The ground-state spin of Fe₉Mn₆ as a tube of 5 stacked triangles

Sites 1, 2, 3, 7, 8, 9, 13, 14, 15 are Fe³⁺ (s = 5/2); sites 4, 5, 6, 10, 11, 12 are Mn³⁺ (s = 2). H = Σ J Sᵢ·Sⱼ over 27 bonds (model values, cm⁻¹):
J = 20 on 7–8, 7–9, 8–9
J = 10 on 1–2, 1–3, 1–4, 2–3, 2–5, 3–6, 4–7, 5–8, 6–9, 7–10, 8–11, 9–12, 10–13, 11–14, 12–15, 13–14, 13–15, 14–15
J = 4 on 4–5, 4–6, 5–6, 10–11, 10–12, 11–12
Without diagonalizing, which total spin from 1/2 to 69/2 has the least energy E(S)? M is the total Sᶻ.

Bounds, including those in the coupled state's steps, are rounded outwards (lower ones down, upper ones up) unless marked “about”. Differences and the percentage come from the printed bounds.

Lieb–Mattis fails on the loop 1–2–3–1, with its 3 antiferromagnetic bonds. A best collinear state turns 2, 4, 6, 8, 10, 12, 14 down and frustrates 1–3, 4–6, 7–9, 10–12, 13–15, for an energy −1446 + 2×282 = −882 and |M| = 7/2.

S(A) sums the spins on the sites A, and a ⊗ b → c gives the sizes of two spins and of their sum. In a coupled state Sᵢ acts as gᵢS(A) (projection theorem), with g = 1 at first. Joining A to B adds the energy K times the product S(A)·S(B), where K = Σ J gᵢgⱼ over the bonds between them:
  Align S(1,7,13) to 15/2: g = 1/3.
  Align S(2,8,14) to 15/2: g = 1/3.
  Align S(3,9,15) to 15/2: g = 1/3.
  Align S(4,10) to 4: g = 1/2.
  Align S(5,11) to 4: g = 1/2.
  Align S(6,12) to 4: g = 1/2.
  S(2,8,14) with S(5,11), 15/2 ⊗ 4 → 7/2: product (15.75 − 63.75 − 20)/2 = −34, K = 4×10×(1/3)×(1/2) = 20/3, energy −680/3; g scales by (63.75 − 34)/15.75 = 17/9 and −8/9.
  S(3,9,15) with S(6,12), 15/2 ⊗ 4 → 7/2: product (15.75 − 63.75 − 20)/2 = −34, K = 4×10×(1/3)×(1/2) = 20/3, energy −680/3; g scales by (63.75 − 34)/15.75 = 17/9 and −8/9.
  S(2,5,8,11,14) with S(3,6,9,12,15), 7/2 ⊗ 7/2 → 4: product (20 − 15.75 − 15.75)/2 = −5.75, K = 2×10×(17/27)×(17/27) + 2×4×(−4/9)×(−4/9) + 20×(17/27)×(17/27) = 12712/729, energy < −100.2; g scales by 1/2 and 1/2.
  S(2,3,5,6,8,9,11,12,14,15) with S(4,10), 4 ⊗ 4 → 8: product (72 − 20 − 20)/2 = 16, K = 4×4×(−2/9)×(1/2) = −16/9, energy −256/9; g scales by 1/2 and 1/2.
  S(1,7,13) with S(2…6,8…12,14,15), 15/2 ⊗ 8 → 1/2: product (0.75 − 63.75 − 72)/2 = −67.5, K = 4×10×(17/108)×(1/3) + 4×10×(1/4)×(1/3) + 2×20×(17/108)×(1/3) = 610/81, energy −1525/3.
So min E ≤ −2×680/3 − 100.2 − 256/9 − 1525/3 < −1090.3, with S = 1/2. A matrix-product state certifies E(1/2) ≤ −1171.3. Any sector with a lower bound above that is out.

Split H − 55M into solvable pieces, whose minima add up to a lower bound. M′ is a piece's own M:
  10 S₁·S₄ − 20M′ is least at 5/2 ⊗ 2 → 3/2: 10×(−5.5) − 20×(3/2) = −85; likewise S₂·S₅, S₃·S₆, S₁₀·S₁₃, S₁₁·S₁₄ and S₁₂·S₁₅
  10 S₇·S(4,10) − 25M′ is least at 5/2 ⊗ 4 → 3/2: 10×(−12.5) − 25×(3/2) = −162.5; likewise S₈·S(5,11) and S₉·S(6,12)
  5 S(1,2,3)² − 35M′ is least at spin 5/2: 5×8.75 − 35×(5/2) = −43.75; likewise S(13,14,15)²
  2 S(4,5,6)² − 10M′ is least at spin 2: 2×6 − 10×2 = −8; likewise S(10,11,12)²
  10 S(7,8,9)² − 30M′ is least at spin 1/2: 10×0.75 − 30×(1/2) = −7.5
The pieces' fields total 35 + 20 = 55 on 1, 2, 3, 13, 14, 15; 25 + 20 + 10 = 55 on 4, 5, 6, 10, 11, 12; 30 + 25 = 55 on 7, 8, 9. Subtract the squares' s(s+1) terms, 597. The sum is −6×85 − 3×162.5 − 2×43.75 − 2×8 − 7.5 − 597 = −1705.5, so at M = S, E(S) ≥ −1705.5 + 55S. That reaches −1171.3 at S ≈ 9.71, and excludes S ≥ 21/2.

A moment bound minimizes ⟨H⟩ requiring only ⟨O†O⟩ ≥ 0 for spin polynomials O of a given degree (at degree 3, scalars and vectors on connected sites), and that S² acts as S(S+1) in the moments used. Optimality adds two facts about a sector's lowest state: ⟨[H, Sᵢ·Sⱼ×Sₖ]⟩ = 0, and ⟨[O, [H, O]]⟩ ≥ 0 for O = Σ c Sᵢ·Sⱼ. Certified bounds on E(S) (costs are for S = 1/2), with a dash where one wasn't run:
S | multiplets | degree 1 (15 moments, <0.1 s) ≥ | degree 2 (547, 0.6 s) ≥ | + optimality (547, 2 s) ≥ | + degree 3 (2704, 15 s) ≥ | trial ≤
1/2 | 2.5×10⁸ | −1465.1 | −1191.2 | −1188.1 | −1176.0 | −1171.3
3/2 | 4.8×10⁸ | −1459.5 | −1185.5 | −1182.4 | −1170.6 | −1164.2
5/2 | 6.7×10⁸ | −1450.2 | −1175.8 | −1172.6 | −1161.0 | –
7/2 | 8.2×10⁸ | −1437.1 | −1162.2 | – | – | –
9/2 | 9.2×10⁸ | −1420.3 | −1144.5 | – | – | –
11/2 | 9.7×10⁸ | −1399.7 | −1122.8 | – | – | –
13/2 | 9.6×10⁸ | −1375.4 | −1097.2 | – | – | –
15/2 | 9.1×10⁸ | −1347.3 | −1067.6 | – | – | –
17/2 | 8.3×10⁸ | −1315.5 | −1034.0 | – | – | –
19/2 | 7.3×10⁸ | −1279.8 | −996.5 | – | – | –
The spins not listed are already excluded.

Degree 1 removes none; degree 2 removes S = 7/2 to 19/2; optimality removes none; degree 3 removes S = 3/2 and 5/2. E(1/2) is enclosed to 4.7 cm⁻¹ (0.40% of 1171.3). So the ground state has S = 1/2, and not the collinear 7/2. The lowest level of another spin lies between −1170.6 + 1171.3 = 0.7 and −1164.2 + 1176 = 11.8 cm⁻¹ higher. In H − hM, no higher spin crosses before h = 0.7 cm⁻¹, about 0.75 T at g = 2 (0.9337 cm⁻¹ per tesla).

Uncertified, symmetrized ⟨Sᵢ·Sⱼ⟩ at S = 1/2 in the last relaxation (trial state in brackets), for one bond of each symmetry class: −3.78 (−3.76) on 1–2, −5.89 (−5.87) on 1–4, −2.11 (−2.11) on 4–5, −5.36 (−5.35) on 4–7, −3.73 (−3.71) on 7–8.